Two bosons on a ring with two barriers

Two bosons (ħ = m = 1) move in the continuum on a ring of circumference 6, with −3 ≤ x ≤ 3, in the potential v(x) = χ[−1.25, −0.75] + χ[0.5, 1.5], where χ is 1 on its interval and 0 elsewhere. They have the Gaussian repulsion w(r) = 0.5 exp(−4r²) along the chord r = (6/π)|sin(πΔx/6)|. E is the lowest level without flux. What does a flux Φ of half a quantum do?

Bounds, including those on one-particle levels, are rounded outwards (lower ones down, upper ones up). Tabulated gaps come from the printed numbers.

The lowest one-particle levels are:
Φ | orbital | free wavenumber | energy to first order in v | certified at least
0 | 1 | 0 | 0 + 0.2500 | 0.1698
0 | 2, 3 | ±(1/3)π | 0.5483 + 0.2500 ± 0.1198 | 0.6992, 0.8678
½ | 1, 2 | ±(1/6)π | 0.1371 + 0.2500 ± 0.1379 | 0.2183, 0.4680
Dropping w gives E ≥ 2 × 0.1698 = 0.3396.

A preliminary trial state gives E ≤ 0.43. Bazley's inequality w ≥ P[P(w + c)⁻¹P]⁻¹P − c holds for any projection P and shift c > 0. If P keeps the orbital products with energy under the cutoff 0.43 + c, all others stay at or above 0.43, and a finite matrix gives the bound. For the orbitals (1,1) alone, ⟨w⟩ ≈ 0.100 would become 1/2.793 − 0.3 ≈ 0.058 at c = 0.3. The cutoff 0.73 keeps one state and gives 0.397. The final trial state's main configurations in the first eight orbitals have these uncertified weights.
orbitals | energy | in that matrix's lowest state | in the final trial state
(1,1) | 2 × 0.1698 = 0.3396 | 1.0000 | 0.9877
(1,2) | 0.1698 + 0.6992 = 0.8690 | left out | 0.0054
(2,2) | 2 × 0.6992 = 1.3984 | left out | 0.0029
(3,3) | 2 × 0.8678 = 1.7356 | left out | 0.0020
(1,3) | 0.1698 + 0.8678 = 1.0376 | left out | 0.0015
all others | – | under 0.0005 | 0.0005

Rayleigh–Ritz gives upper bounds, and gaps are relative to w's effect, 0.0872.
c | cutoff | states | lower | upper | gap | time
0.3 | 0.73 | 1 | 0.397 | 0.440 | 49% | 40 ms
1 | 1.43 | 4 | 0.418 | 0.432 | 16% | 40 ms
3 | 3.43 | 12 | 0.4252 | 0.4283 | 3.6% | 40 ms
10 | 10.43 | 33 | 0.42670 | 0.42700 | 0.34% | 40 ms
30 | 30.43 | 94 | 0.426776 | 0.426801 | 0.029% | 50 ms
At the fixed cutoff 10.43, c = 0.5 gives 0.422843, c = 5 gives 0.426442, c = 10 gives 0.426702 and c = 11 gives only the omitted states' 10.43 − 11 = −0.57. Altogether 0.426776 ≤ E ≤ 0.426801. Even without w, the enclosures of the orbital energies would leave a gap of 1.8×10⁻⁵.

The same method encloses the other state.
state | bound without w | main orbitals and weight | lower | upper | minus E
lowest level at Φ = ½ | 0.4366 | (1,1), 99% | 0.554012 | 0.554034 | [0.127211, 0.127258]
The flux raises the ground state by between 0.127211 and 0.127258.

Other repulsions give:
w | ground state at Φ = 0 | at Φ = ½ | shift
0.05 exp(−4r²) | [0.34951, 0.34954] | [0.44954, 0.44956] | [0.10000, 0.10005]
0.125 exp(−4r²) | [0.36379, 0.36382] | [0.46836, 0.46838] | [0.10454, 0.10459]
0.25 exp(−4r²) | [0.38630, 0.38633] | [0.49848, 0.49851] | [0.11215, 0.11221]
0.75 exp(−4r²) | [0.46175, 0.46179] | [0.60325, 0.60328] | [0.14146, 0.14153]